An electron in a layer with an electric field, a magnetic field and a Robin wall: local-energy bounds

In effective atomic units, H = −½ d²/dz² + 0.1z + 0.125(z − 2)² acts in the 1D continuum region 0 < z < 4, with ∂ψ/∂z = ½ψ at z = 0 and ψ = 0 at z = 4. The electric force is 0.1, towards the left wall. A magnetic field B = 0.5 lies in the plane of the walls, and the momentum along them centres its parabola at z = 2. Bound E, the lowest level, from both sides.

Bounds, including intermediate ones, are rounded outwards (lower ones down, upper ones up). Gaps and shortfalls come from the printed numbers.

Since 0.5 − 0.4z + 0.125z² ≥ 0.18, and the lowest level without it is at least 0.1637, E ≥ 0.3437.

Put z = 4x and write ψ = f(x). On 0 < x < 1,
  Hf = [−5f″ + (80 − 256x + 320x²)f]/160.
The boundary conditions are f′(0) = 2f(0) and f(1) = 0. If f > 0 inside, E lies between the extremes of the local energy e = Hf/f (Barta). For e to stay finite, f needs f″(1) = 0.

For f = a₀ + a₁x + a₂x² + a₃x³ that means 2a₀ − a₁ = 0, a₀ + a₁ + a₂ + a₃ = 0 and a₂ + 3a₃ = 0, so f = 2 + 4x − 9x² + 3x³ = (1 − x)(2 + 6x − 3x²). Then e = (125 − 16x − 568x² + 1344x³ − 480x⁴)/(160 + 480x − 240x²), which is least near x = 0.43 and greatest at x = 1, so 0.321 ≤ E ≤ 1.0125.

Degree 5 allows:
  f = (1 − x)(1 + 3x + 3x² − 11x³ + 6x⁴) = 1 + 2x − 14x³ + 17x⁴ − 6x⁵,
  f′ = 2 − 42x² + 68x³ − 30x⁴,
  f″ = −84x + 204x² − 120x³,
  160·Hf = 80 + 324x − 1212x² + 120x³ + 4944x⁴ − 9312x⁵ + 6976x⁶ − 1920x⁷,
  e = (20 + 101x − 202x² − 172x³ + 1064x⁴ − 1264x⁵ + 480x⁶)/(40 + 120x + 120x² − 440x³ + 240x⁴).
Expand both polynomials in x^j(1 − x)^(6 − j):
j | numerator | denominator | ratio
0 | 20 | 40 | 0.500
1 | 221 | 360 | 0.614
2 | 603 | 1320 | 0.457
3 | 430 | 2040 | 0.211
4 | 646 | 1440 | 0.449
5 | 165 | 480 | 0.344
6 | 27 | 80 | 0.338
The denominators are positive, so f has no other zero and e is a weighted mean of the ratios. Rows 3 and 1, rounded outwards, prove 0.210 ≤ E ≤ 0.614. Subdivision sharpens that to 0.337 ≤ E ≤ 0.534, with e least at x = 1.

Degree 9 does better:
  f = (1 − x)(3 + 9x + 13x² − 13x³ − 11x⁴ − 51x⁵ + 125x⁶ − 89x⁷ + 22x⁸) = 3 + 6x + 4x² − 26x³ + 2x⁴ − 40x⁵ + 176x⁶ − 214x⁷ + 111x⁸ − 22x⁹,
  f′ = 6 + 8x − 78x² + 8x³ − 200x⁴ + 1056x⁵ − 1498x⁶ + 888x⁷ − 198x⁸,
  f″ = 8 − 156x + 24x² − 800x³ + 5280x⁴ − 8988x⁵ + 6216x⁶ − 1584x⁷,
  160·Hf = 200 + 492x − 376x² + 2816x³ − 18304x⁴ + 32908x⁵ − 6120x⁶ − 67056x⁷ + 119984x⁸ − 98656x⁹ + 41152x¹⁰ − 7040x¹¹,
  e = (50 + 173x + 79x² + 783x³ − 3793x⁴ + 4434x⁵ + 2904x⁶ − 13860x⁷ + 16136x⁸ − 8528x⁹ + 1760x¹⁰)/(120 + 360x + 520x² − 520x³ − 440x⁴ − 2040x⁵ + 5000x⁶ − 3560x⁷ + 880x⁸).
Expand both polynomials in x^j(1 − x)^(10 − j):
j | numerator | denominator | ratio
0 | 50 | 120 | 0.4167
1 | 673 | 1560 | 0.4314
2 | 3886 | 9160 | 0.4242
3 | 13643 | 31000 | 0.4401
4 | 28932 | 65920 | 0.4389
5 | 36941 | 89120 | 0.4145
6 | 33412 | 76960 | 0.4341
7 | 18597 | 42800 | 0.4345
8 | 6558 | 15200 | 0.4314
9 | 1362 | 3200 | 0.4256
10 | 138 | 320 | 0.4313
Rows 5 and 3 prove 0.4145 ≤ E ≤ 0.4401. Subdivision sharpens that to 0.4166 ≤ E ≤ 0.4319, with e least at x = 0.

The next level is Δ ≈ 0.735 higher. Polynomials fitted to flatten e about a numerical solution's energy, checked exactly, give:
degree | lower | upper | gap/Δ | seconds
5 | 0.37 | 0.50 | 0.18 | 0.008
7 | 0.4255 | 0.4347 | 0.013 | 0.01
9 | 0.4292 | 0.4304 | 0.0016 | 0.01
11 | 0.429816 | 0.429854 | 5.2e-5 | 0.02
14 | 0.4298342 | 0.4298355 | 1.8e-6 | 0.03
17 | 0.4298348684 | 0.4298348711 | 3.7e-9 | 0.04

At E ≈ 0.4298 the eigenfunction's series begins 1 + 2x + 1.12x² − 7.78x³ − 2.99x⁴ + 2.65x⁵, and f/3 begins 1 + 2x + 1.33x² − 8.67x³ + 0.667x⁴ − 13.3x⁵. The printed f of degree 9 has ⟨z⟩ ≈ 1.471, against 1.468 for the eigenfunction (both uncertified). Its bounds are 0.021 Δ apart, while its mean energy is only 4.0e-6 Δ above E (from unrounded values). The comparison bound falls short of the best upper bound by 0.12 Δ (potential's minimum).

Local-energy bounds on the same level as the outer wall moves:
outer wall's z | lower | upper
2.8 | 0.56144 | 0.56145
3.6 | 0.45403 | 0.45404
4 | 0.42983 | 0.42984
5.2 | 0.40947 | 0.40948